A quantum Hall bilayer at total filling 1 of graphene's N = 1 Landau level, with softened Coulomb repulsion

Spin-polarized electrons, half in each of two infinite planes, are confined to graphene's N = 1 Landau level, at total filling ν = 1, with no tunnelling. Lengths are in magnetic lengths ℓ, and energies in e²/ℓ. The Coulomb law is softened over a length 0.6. The pair potential is v(r) = 1/√(r² + 0.36), with transform v̂(k) = 2π exp(−0.6k)/k. The level's form factor is F = 1 − (1/4)x, with x = k². Between the layers it is v_o = v(√(r² + d²)), for separations d = 0.3, 0.8 and 3. We bound ε, the least interaction energy per particle less the uniform mean field, in this projected model.

Bounds are rounded outwards: lower ones and their terms down, and upper ones (the trial states' energies) up. Gaps and percentages come from the printed numbers.

A particle has on average aₘ ≥ 0 partners of relative angular momentum m in its own layer, and bₘ ≥ 0 in the other. The guiding centres Rⱼ have three nonnegative structure factors s = ⟨|Σⱼσⱼ exp(ik·Rⱼ)|²⟩/N, averaged over angles. In s₊, σ = 1 and the mean density's peak is removed; in s₋, σ = ±1 by layer; and in sₓ, σ flips the layer. With [f] = ∫s f exp(−x/2) dx, x = k² and Laguerre's Lₘ(x),

aₘ = 1 − 2(−1)ᵐ + ([Lₘ]₊ + [Lₘ]₋)/2, bₘ = 1 + ([Lₘ]₊ − [Lₘ]₋)/2, [Lₘ]ₓ = (−1)ᵐ(2 − bₘ).

The last relation holds because swapping a pair's labels is, by the statistics, swapping its positions. Likewise aₘ = 0 for even m. With U_± = F²(v̂ ± v̂_o)/(8π), ε = ε₀ + ([U₊]₊ + [U₋]₋)/2, where ε₀ = −½∫(U₊ + U₋) exp(−x/2) dx = −0.31724, rounded down. Since s ≥ 0, any W ≤ U has [W] ≤ [U], and any Y ≥ 0 has [Y] ≥ 0. A certificate is a W whose moment the constraints bound from below. Interval arithmetic proves each inequality for all x > 0.

d = 0.3. No short certificate was found that gains much.

d = 0.8.
W₊ = 0.002365L₀ − 0.000025L₁ − 0.00063L₂ + 0.000005L₃ − 0.000935L₄ + 0.00036L₆ + 0.000165L₇ = 0.001305 + 0.001695x + 0.00264x²/2 − 0.00924x³/6 + 0.01024x⁴/24 − 0.005625x⁵/120 + 0.001515x⁶/720 − 0.000165x⁷/5040 ≤ U₊
W₋ = 0.002405L₀ + 0.000025L₁ − 0.00063L₂ − 0.000005L₃ − 0.000925L₄ + 0.00036L₆ + 0.000165L₇ = 0.001395 + 0.001635x + 0.00267x²/2 − 0.00927x³/6 + 0.01025x⁴/24 − 0.005625x⁵/120 + 0.001515x⁶/720 − 0.000165x⁷/5040 ≤ U₋
Y = 0.00004L₀ − 0.00005L₁ + 0.00001L₃ + 0.00001L₄ = 0.00001 − 0.00002x + 0.00009x²/2 − 0.00005x³/6 + 0.00001x⁴/24 ≥ 0

x | 0.4 | 1 | 2 | 3.5 | 3.9 | 6.4 | 9.5 | 17.3
U₊ | 0.3892 | 0.1289 | 0.0297 | 0.0010 | 0.00004 | 0.0106 | 0.0312 | 0.0652
W₊ | 0.0021 | 0.0032 | 0.0031 | 0.0004 | 0.00001 | 0.0052 | −0.0176 | −0.7424
U₋ | 0.0490 | 0.0254 | 0.0082 | 0.0004 | 0.00001 | 0.0050 | 0.0171 | 0.0444
W₋ | 0.0022 | 0.0032 | 0.0031 | 0.0004 | −0.0001 | 0.0049 | −0.0176 | −0.7274
Y | 9×10⁻⁶ | 0.00003 | 0.0001 | 0.0002 | 0.0002 | 0.0002 | 0.0001 | 0.0073

So [W₊]₊ + [W₋]₋ − [Y]ₓ = 0.0039 − 0.00261ν + 0.00033a₇, and ε ≥ −0.31724 + 0.00064 = −0.31660.

d = 3.
W₊ = 0.0039515L₀ − 0.000002L₁ − 0.0011155L₂ + 0.0000005L₃ − 0.001547L₄ + 0.0005965L₆ + 0.0002635L₇ = 0.0021475 + 0.002996x + 0.004085x²/2 − 0.014965x³/6 + 0.016623x⁴/24 − 0.0091125x⁵/120 + 0.002441x⁶/720 − 0.0002635x⁷/5040 ≤ U₊
W₋ = 0.0039545L₀ + 0.000002L₁ − 0.0011155L₂ − 0.0000005L₃ − 0.001546L₄ + 0.0005965L₆ + 0.0002635L₇ = 0.0021545 + 0.002991x + 0.004088x²/2 − 0.014968x³/6 + 0.016624x⁴/24 − 0.0091125x⁵/120 + 0.002441x⁶/720 − 0.0002635x⁷/5040 ≤ U₋
Y = 0.000003L₀ − 0.000004L₁ + 0.000001L₃ + 0.000001L₄ = 0.000001 − 0.000003x + 0.000009x²/2 − 0.000005x³/6 + 0.000001x⁴/24 ≥ 0

x | 0.4 | 1 | 2 | 3.6 | 6.5 | 9 | 15 | 24.4
U₊ | 0.2653 | 0.0838 | 0.0195 | 0.0004 | 0.0083 | 0.0215 | 0.0478 | 0.0680
W₊ | 0.0035 | 0.0053 | 0.0052 | 0.0004 | 0.0083 | −0.0117 | −0.8275 | 0.0437
U₋ | 0.1728 | 0.0706 | 0.0183 | 0.0004 | 0.0083 | 0.0215 | 0.0478 | 0.0680
W₋ | 0.0035 | 0.0053 | 0.0052 | 0.0004 | 0.0083 | −0.0118 | −0.8268 | 0.0520
Y | 5×10⁻⁷ | 2×10⁻⁶ | 7×10⁻⁶ | 0.00002 | 0.00002 | 4×10⁻⁶ | 0.0003 | 0.0053

So [W₊]₊ + [W₋]₋ − [Y]ₓ = 0.006482 − 0.004295ν + 0.000527a₇, and ε ≥ −0.31724 + 0.00109 = −0.31615.

Upper bounds come from Hartree–Fock states. In a coherent one every electron is in the layers' even superposition, and in a staggered one each layer has its own shifted copy of the pattern.

State | d = 0.3 | d = 0.8 | d = 3
coherent uniform occupation | −0.3122 | −0.2923 | −0.2285
staggered stripes | −0.2956 (period 15.1) | −0.2761 (period 5.5) | −0.2708 (period 4.4)
staggered triangular Wigner crystal | −0.2782 | −0.2782 | −0.2782
staggered square Wigner crystal | −0.2788 | −0.2787 | −0.2785
staggered square crystal of 2-particle bubbles | −0.2821 | −0.2787 | −0.2728

Optimized lower bounds follow, first from the pair constraints up to a given m, and last with one group of them left out.

Constraints | d = 0.3 | d = 0.8 | d = 3 | Time
s ≥ 0 alone | −0.3173 | −0.3173 | −0.3173 | –
m ≤ 1 | −0.3173 | −0.3173 | −0.3173 | 0.08 s
m ≤ 3 | −0.3173 | −0.3173 | −0.3173 | 0.1 s
m ≤ 5 | −0.3173 | −0.3173 | −0.3173 | 0.1 s
m ≤ 7 | −0.3171 | −0.3166 | −0.3162 | 0.2 s
m ≤ 11 | −0.3171 | −0.3166 | −0.3161 | 0.3 s
m ≤ 15 | −0.3171 | −0.3165 | −0.3161 | 0.4 s
m ≤ 19 | −0.3171 | −0.3165 | −0.3161 | 0.5 s
m ≤ 19 without the statistics' zeros | −0.3172 | −0.3171 | −0.3169 | –
m ≤ 18 without aₘ ≥ 0 | −0.3171 | −0.3166 | −0.3162 | –
m ≤ 19 without bₘ ≥ 0 | −0.3171 | −0.3165 | −0.3161 | –
m ≤ 19 without sₓ ≥ 0 | −0.3171 | −0.3166 | −0.3161 | –

With gaps relative to the best trial energy:
At d = 0.3, −0.3171 ≤ ε ≤ −0.3122 (1.6%).
At d = 0.8, −0.3165 ≤ ε ≤ −0.2923 (8.3%).
At d = 3, −0.3161 ≤ ε ≤ −0.2785 (14%), so the coherent uniform state (Halperin's 111) isn't the ground state.

The first amplitudes at the relaxations' optima are uncertified, and 0 means under 0.0005.

m | 0 | 1 | 2 | 3 | 4 | 5 | 6 | 7
pseudopotential Vₘ in a layer | 0.552 | 0.421 | 0.340 | 0.284 | 0.247 | 0.222 | 0.203 | 0.188
d = 0.3, Vₘ across | 0.537 | 0.414 | 0.335 | 0.282 | 0.246 | 0.221 | 0.202 | 0.187
d = 0.3, aₘ | 0 | 0.18 | 0 | 4.58 | 0 | 1.70 | 0 | 0
d = 0.3, bₘ | 0.41 | 2.59 | 0.41 | 0.32 | 0.65 | 1.25 | 0.85 | 0.85
d = 0.8, Vₘ across | 0.476 | 0.380 | 0.317 | 0.272 | 0.240 | 0.217 | 0.199 | 0.185
d = 0.8, aₘ | 0 | 0.18 | 0 | 4.56 | 0 | 1.76 | 0 | 0
d = 0.8, bₘ | 0.42 | 2.61 | 0.35 | 0.30 | 0.78 | 1.04 | 1.22 | 0.51
d = 3, Vₘ across | 0.266 | 0.240 | 0.220 | 0.204 | 0.190 | 0.178 | 0.169 | 0.160
d = 3, aₘ | 0 | 0.18 | 0 | 4.53 | 0 | 1.84 | 0 | 0
d = 3, bₘ | 0.52 | 2.49 | 0.12 | 0.34 | 0.99 | 1.41 | 1.06 | 0.76